Zero-point isotope shift between ⁷⁹Br¹⁹F and ⁸¹Br¹⁹F

The ¹Σ⁺ state of ⁷⁹Br¹⁹F, not rotating, is modelled in cm⁻¹ on the whole line by

H = −3.974345 d²/dx² + V, V = 28020y² + 200y³ − 600y⁵, y = 1 − e⁻ˣ < 1.

Here x = 1.9(r − 1.768) for a bond length r in Å, and the reduced mass 15.31222 u gives the kinetic coefficient K = 3.974345. V was fitted to CCSD(T)/def2-TZVPP energies from 1.57 to 2.10 Å (rms error 2 cm⁻¹ about its unrounded minimum) and made to keep a single well outside that range; the rounded numbers define H.

For ⁸¹Br¹⁹F (reduced mass 15.38593 u) V is the same and K = 3.955305. With E(K) the lowest eigenvalue, bound Δ = E(3.974345) − E(3.955305), and the rms spread of r in ⁷⁹Br¹⁹F. All claims are about this model, not about experiment.

Bounds, including derived ones and any figure marked "at least", are rounded outwards (lower ones down, upper ones up). Percentages of Δ come from the printed bounds, and ⟨V⟩ is the printed upper bound less the kinetic energy.

Sturm's theorem gives V ≥ 27620y², a Morse curve, so at each K used below

E(K) ≥ √(27620K) − K/4.

This is 330.32 for ⁷⁹Br¹⁹F and 329.53 for ⁸¹Br¹⁹F. The state exp(−px − be⁻ˣ) has kinetic energy Kp/2. For ⁷⁹Br¹⁹F, p = 83.5 and b = 84 give 165.928904 and ⟨V⟩ ≈ 166.793429, so E ≤ 332.722333, with energy variance 0.1422. For ⁸¹Br¹⁹F, p = 83.7 and b = 84.2 give 165.529514 and ⟨V⟩ ≈ 166.397226, so E ≤ 331.926740, with energy variance 0.1369. From V ≥ 27600y², the next levels are at least 984.6 and 982.3. Temple's inequality subtracts 0.1422/651.88 and 0.1369/650.37, leaving the lower bounds 332.722114 and 331.926528.

Subtracting gives −1.7 ≤ Δ ≤ 3.2 with the Morse bound, which does not even fix the sign. But H is linear in K, so E(K) is concave, and the slope Δ/0.01904 lies between those of chords reaching a distance h further out on either side, to fictitious masses. Errors in E are then multiplied by 0.01904/h, while curvature costs more as h grows. With h = 0.6, the Morse formula gives E(4.574345) ≥ 354.3 and E(3.355305) ≥ 303.58, so

(354.3 − 332.722333)/0.6 ≤ Δ/0.01904 ≤ (331.92674 − 303.58)/0.6, or 0.68 ≤ Δ ≤ 0.90.

The table repeats this with three grades of bound on E, each also calculated at the fictitious masses. The last multiplies the trial state by a sextic in y (5 ms per mass), which gives [332.7221998, 332.7221999] and [331.9266099, 331.9266100] for the two real ones.

Δ from | Morse | Temple | Temple, 7 functions
subtraction | [−1.7, 3.2] | [0.79537, 0.79581] | [0.7955898, 0.7955900]
h = 2 | [0.68, 0.96] | [0.71, 0.94] | [0.71, 0.94]
h = 0.6 | [0.68, 0.90] | [0.766, 0.830] | [0.766, 0.830]
h = 0.2 | [0.55, 1.03] | [0.784, 0.807] | [0.784, 0.807]
h = 0.04 | [−0.4, 2.0] | [0.7925, 0.7987] | [0.7926, 0.7986]
h = 0.008 | [−5, 7] | [0.7937, 0.7976] | [0.7942, 0.7970]

With the Morse bound, chords at h = 0.6 narrow the width from 616% of Δ to 28%. With Temple's, subtraction (0.055% of Δ) beats the best chords (0.49%, at h = 0.008). With 7 functions, subtraction (2.5×10⁻⁵% of Δ) beats the best chords (0.35%, at h = 0.008). The table's best ends give 0.7955898 ≤ Δ ≤ 0.7955900 cm⁻¹. The harmonic rule √28020·(√3.974345 − √3.955305) = 0.8003120 is too high by at least 0.0047; less the Morse term 0.01904/4 it is 0.7955520, too low by at least 3.7×10⁻⁵.

The slope dE/dK is ⟨−d²/dx²⟩. Chords to K = 3.974345 ± 0.004, with 11 functions, put it between 41.7242 and 41.7454, so Heisenberg's inequality gives Var x ≥ 1/(4·41.7454). In the other direction, the sum rule Σₙ(Eₙ − E₀)|x₀ₙ|² = 3.974345 gives Var x ≤ 3.974345/(E₁ − E₀). From V ≥ 27600y², E₂ ≥ 1631, and Lehmann's method with 10 functions proves E₁ − E₀ ≥ 659.545. Dividing by the scale 1.9 Å⁻¹, the rms spread of r in ⁷⁹Br¹⁹F lies in [4.072, 4.086] pm. A grid solution has 4.080 pm, with 0.60% of the sum rule beyond n = 1 (both uncertified). The harmonic value 4.0614 pm is too low by at least 0.010 pm.

Gaps and ratios use the printed bounds unless stated. Intermediate decimals and uncertified values are each rounded from full precision.